Rydberg blockade on a 13-site patch of the kagome lattice, at detuning Δ = 2

13 atoms sit on a triangular grid of spacing 1 (dots are empty):
   1   .   .   .
 2   3   4   .   .
   .   5   .   6
 .   7   8   9  10
  11   .  12   .
 .   .  13   .   .
A radius of 2.3 blockades 44 pairs. No such pair may be doubly excited. In units of half the Rabi frequency, H = −Σ σˣᵢ − Δk on the allowed configurations, where k counts excited atoms and Δ = 2. Bound the lowest energy E₀.

Bounds, including those on Hψ/ψ, ⟨k⟩ and the cliques' levels, are rounded outwards (lower ones down, upper ones up). Widths come from the printed bounds.

Keeping the blockade only inside the cliques {1…5}, {6,9,10}, {7,8,11,12,13} enlarges the space, which can only lower the energy. Each clique is then a superatom whose drive grows as √size, with lowest level −(2 + √(4 + 4×5))/2 > −3.45 and −(2 + √(4 + 4×3))/2 = −3, so E₀ ≥ −2×3.45 − 3 = −9.9.

Off-diagonal elements are ≤ 0, so E₀ ≥ min Hψ/ψ for any ψ > 0 (Barta). The N(k) configurations with k excitations leave at most F(k) atoms free to be excited. Take ψ = 0.7ᵏ. Then Hψ/ψ (last column) is lowest for an excited set that leaves the most free:
k | N | such a set | its free atoms | F | −k/0.7 − 2k − 0.7F ≥
0 | 1 | {} | {1…13} | 13 | −9.1
1 | 13 | {1} | {6…13} | 8 | −9.03
2 | 34 | {10,13} | {1…5} | 5 | −10.36
3 | 20 | {1,6,7} | {} | 0 | −10.29
So this ψ gives E₀ ≥ −10.36. From above, ψ = 1.1ᵏ weights the rows by N×1.21ᵏ ≈ 1, 15.7, 49.8, 35.4. The unrounded weights give ⟨k⟩ ≥ 2.173, so E₀ ≤ −(2 + 2/1.1)⟨k⟩ ≤ −8.29.

Now let ψ be any function of k. Barta gives E₀ ≥ −10.06 if every ratio r(k) = ψ(k+1)/ψ(k) has F(k)r(k) ≤ 10.06 − 2k − k/r(k−1). Rounding each down:
  r(0) = 10.06/13 → 0.7738
  r(1) = (10.06 − 2 − 1/0.7738)/8 → 0.8459
  r(2) = (10.06 − 4 − 2/0.8459)/5 → 0.7391
and finally 10.06 − 6 − 3/0.7391 ≈ 0.0010 ≥ 0. This is a tridiagonal eigenproblem with squared off-diagonals (k+1)F(k) = 13, 16, 15. Rayleigh's upper bound replaces F(k) by its mean (k+1)N(k+1)/N(k), giving 13, 2²×34/13 ≈ 10.5, 3²×20/34 ≈ 5.29.

Or each excited atom brings its own factor:
atoms | neighbours | factor | true occupation ≈
1 | 1: {2,3,4,5} | 0.8 | 0.27
10 | 10: {6,8,9,12} | 0.97 | 0.47
2 | 2: {1,3,4,5,7} | 0.69 | 0.18
11 | 11: {5,7,8,12,13} | 0.98 | 0.39
13 | 13: {7,8,9,11,12} | 0.98 | 0.32
3 | 3: {1,2,4,5,7,8} | 0.69 | 0.17
6 | 6: {4,5,8,9,10,12} | 0.91 | 0.21
4 | 4: {1,2,3,5…9} | 0.66 | 0.07
9 | 9: {4…8,10,12,13} | 0.91 | 0.07
12 | 12: {5…11,13} | 0.25 | 0.005
7 | 7: {2,3,4,5,8,9,11,12,13} | 0.82 | 0.04
5 | 5: {1,2,3,4,6,7,8,9,11,12} | 0.66 | 0.03
8 | 8: {3…7,9…13} | 0.24 | 0.003
Of the 68 configurations, none is worse than the first of these three:
  {2,8} excited, none free: −4 − 1/0.69 − 1/0.24 ≥ −9.616
  {3,9,11} excited, none free: −6 − 1/0.69 − 1/0.91 − 1/0.98 ≥ −9.569
  {3,6,13} excited, none free: −6 − 1/0.69 − 1/0.91 − 1/0.98 ≥ −9.569
So E₀ ≥ −9.616, against −10.36 with one factor.

Barta's and Rayleigh's bounds, each optimized separately, with parameters counted after symmetry and widths relative to the 2.8427 that driving provably gains below −6:
  ψ(k), from the two tridiagonal eigenvalues (3 parameters): [−10.0595, −8.3844], 59%
  a factor per excited atom (13 parameters): [−9.5653, −8.7978], 27%
  × a function of k (15 parameters): [−9.3737, −8.8034], 20%
  × a factor per free atom (26 parameters): [−8.9273, −8.8407], 3.0%
  × pair factors at distance 2 in the blockade graph (52 parameters): [−8.8680, −8.8424], 0.90%
  eigenvector (all 68 configurations): [−8.8428, −8.8427]

Eigenvectors also give E₀ ≥ −8.2998 at Δ = 1.75 and −9.4075 at 2.25. By concavity in Δ, the ground state's ⟨k⟩ lies between 4(8.8427 − 8.2998) = 2.1716 and 4(9.4075 − 8.8427) = 2.2592. So a measurement finds one of the 20 maximum independent sets with probability ≥ ⟨k⟩ − 2 ≥ 0.1716 (numerically 0.41).